Does a stack of five dielectric layers reflect at every angle up to 60°?

An infinite stack of period 1 has thicknesses d = 0.45, 0.05, 0.2, 0.15 and 0.15 and permittivities ε = 16, 2, 16, 4 and 8. Let ν be the period over the vacuum wavelength, and λ = (2πν)². Light that has angle θ in vacuum obeys −(p u′)′ = λ w u, with p = 1 and w = ε − sin²θ for TE waves, or p = 1/ε and w = 1 − sin²θ/ε for TM waves. The first gap runs from ν₁ to ν₂. Is any frequency in it for both polarizations and all θ ≤ 60°?

Bounds are rounded outwards (lower ones down, upper ones up). Percentages come from the printed numbers.

As θ grows w falls, so by min–max every edge rises, and only ν₂ at 0° and ν₁ at 60° matter. At 0° the two polarizations have the same bands, so start there with TE. The edges are the two lowest antiperiodic eigenvalues λⱼ = 1/xⱼ, and by Hadamard's theorem the period's transfer matrix has (2 + tr T)/4 = Π(1 − λxⱼ). A layer with r = d/p, m = wd and φ² = λrm multiplies (u, pu′) by [[cos φ, r sin φ/φ], [−λm sin φ/φ, cos φ]]. The running product T is a power series with exact rational coefficients, shown here cut short and rounded:

through layer | r | m | T₁₁ | T₁₂ | T₂₁ | T₂₂
1 | 0.45 | 7.2 | 1 − 1.62λ + 0.4374λ² | 0.45 − 0.243λ | −7.2λ + 3.888λ² | 1 − 1.62λ + 0.4374λ²
2 | 0.05 | 0.1 | 1 − 1.9825λ + 0.63615λ² | 0.5 − 0.32517λ | −7.3λ + 4.0681λ² | 1 − 1.6675λ + 0.46579λ²
3 | 0.2 | 3.2 | 1 − 3.7625λ + 2.2570λ² | 0.7 − 0.84λ | −10.5λ + 13.089λ² | 1 − 3.5875λ + 2.2277λ²
4 | 0.15 | 0.6 | 1 − 5.3825λ + 4.4137λ² | 0.85 − 1.4119λ | −11.1λ + 15.828λ² | 1 − 4.0525λ + 2.8997λ²
5 | 0.15 | 1.2 | 1 − 7.1375λ + 7.3236λ² | 1 − 2.1008λ | −12.3λ + 23.322λ² | 1 − 5.1625λ + 4.9907λ²

The full, unrounded product has
(2 + tr T)/4 ≈ 1 − 3.075 λ + 3.078574 λ² − 1.219131 λ³ + 0.2568357 λ⁴ − 0.03352800 λ⁵ + …

The xⱼ are the Green's operator's eigenvalues, all positive, and Newton's identities give its traces sₙ = Σ xⱼⁿ:
s₁ = Σr Σm/4 = 1×12.3/4 = 3.075
s₂ ≈ 3.075 s₁ − 3.078574 × 2 ≈ 3.298477
s₃ ≈ 3.075 s₂ − 3.078574 s₁ + 1.219131 × 3 ≈ 4.333595
s₄ ≈ 3.075 s₃ − 3.078574 s₂ + 1.219131 s₁ − 0.2568357 × 4 ≈ 5.892684
s₅ ≈ 3.075 s₄ − 3.078574 s₃ + 1.219131 s₂ − 0.2568357 s₁ + 0.03352800 × 5 ≈ 8.177856

Since x₁ ≤ s₁, ν₁ ≥ 0.0907 (Lyapunov, Krein). The ratio sₙ/sₙ₋₁ bounds x₁ from below, being a weighted mean of the xⱼ. Likewise the roots of (s₃ − xs₂)(s₅ − xs₄) = (s₄ − xs₃)² are Ritz values, and bound x₁ and x₂ from below. From these s₂ to s₅, x² − 2.18922x + 1.08975 ≈ 0, so x₁ ≥ 1.4238 and x₂ ≥ 0.765. Each leaves less of s₅ for the other: x₁⁵ + x₂⁵ ≤ s₅, with x₂ ≤ x₁, gives x₁ ≤ 1.5126 and x₂ ≤ 1.19. The exact traces confirm all four. Without rounding, in terms of ν = 1/(2π√x), and ending at other traces, against a true gap of about 0.024987 (uncertified, from the roots of 2 + tr T):

last trace | ν₁ | ν₂ | share of the gap proved
1 | ≥ 0.0907 | ≥ 0.128 | none
2 | [0.118, 0.154] | ≥ 0.140 | none
3 | [0.124, 0.139] | ≥ 0.141 | 8.00%
4 | [0.1275, 0.1361] | [0.142, 0.360] | 23.6%
5 | [0.1294, 0.1334] | [0.146, 0.182] | 50.4%
6 | [0.13080, 0.13147] | [0.1528, 0.1592] | 85.4%
7 | [0.131054, 0.131124] | [0.15553, 0.15649] | 97.7%
8 | [0.1310810, 0.1310879] | [0.15599, 0.15613] | 99.7%
9 | [0.1310836, 0.1310844] | [0.156059, 0.156079] | 99.95%

For TM at 60°:

through layer | r | m | T₁₁ | T₁₂ | T₂₁ | T₂₂
1 | 7.2 | 549/1280 | 1 − 1.5441λ + 0.39735λ² | 7.2 − 3.7058λ | −0.42891λ + 0.22075λ² | 1 − 1.5441λ + 0.39735λ²
2 | 0.1 | 0.03125 | 1 − 1.5885λ + 0.42187λ² | 7.3 − 3.8715λ | −0.46016λ + 0.26969λ² | 1 − 1.7706λ + 0.51569λ²
3 | 3.2 | 0.190625 | 1 − 3.3660λ + 1.9346λ² | 10.5 − 12.089λ | −0.65078λ + 0.73223λ² | 1 − 3.4672λ + 1.9507λ²
4 | 0.6 | 0.121875 | 1 − 3.7930λ + 2.5020λ² | 11.1 − 14.561λ | −0.77266λ + 1.1677λ² | 1 − 4.7834λ + 3.5667λ²
5 | 1.2 | 0.1359375 | 1 − 4.8018λ + 4.2389λ² | 12.3 − 21.239λ | −0.90859λ + 1.7501λ² | 1 − 6.3739λ + 5.9783λ²

The full, unrounded product has
(2 + tr T)/4 ≈ 1 − 2.793926 λ + 2.554318 λ² − 0.9266240 λ³ + 0.1792742 λ⁴ − 0.02152755 λ⁵ + …

s₁ = Σr Σm/4 = 12.3×0.90859375/4 = 2.79392578125
s₂ ≈ 2.793926 s₁ − 2.554318 × 2 ≈ 2.697386
s₃ ≈ 2.793926 s₂ − 2.554318 s₁ + 0.9266240 × 3 ≈ 3.179594
s₄ ≈ 2.793926 s₃ − 2.554318 s₂ + 0.9266240 s₁ − 0.1792742 × 4 ≈ 3.865391
s₅ ≈ 2.793926 s₄ − 2.554318 s₃ + 0.9266240 s₂ − 0.1792742 s₁ + 0.02152755 × 5 ≈ 4.784144

From these s₂ to s₅, x² − 1.94013x + 0.853946 ≈ 0, so x₁ ≥ 1.2651 and x₂ ≥ 0.674. Then x₁ ≤ 1.3596 and x₂ ≤ 1.10. The exact traces confirm all four. Without rounding, in terms of ν = 1/(2π√x), and ending at other traces, against a true gap of about 0.023455:

last trace | ν₁ | ν₂ | share of the gap proved
1 | ≥ 0.0952 | ≥ 0.134 | none
2 | [0.124, 0.162] | ≥ 0.147 | none
3 | [0.131, 0.147] | ≥ 0.148 | 4.26%
4 | [0.1344, 0.1441] | [0.149, 0.397] | 20.9%
5 | [0.1364, 0.1415] | [0.152, 0.194] | 44.8%
6 | [0.13829, 0.13925] | [0.1586, 0.1659] | 82.5%
7 | [0.13866, 0.13877] | [0.1615, 0.1627] | 96.9%
8 | [0.138705, 0.138716] | [0.16208, 0.16223] | 99.6%
9 | [0.1387090, 0.1387101] | [0.162154, 0.162174] | 99.95%

So ν₁ at 60° lies in [0.1387090, 0.1387101] for TM, and nine traces likewise put it in [0.13458, 0.13460] for TE, against [0.156059, 0.156079] for ν₂ at 0°. Hence 0.1387101 < ν < 0.156059 is in the gap throughout, which is 69% of the gap proved at 0°.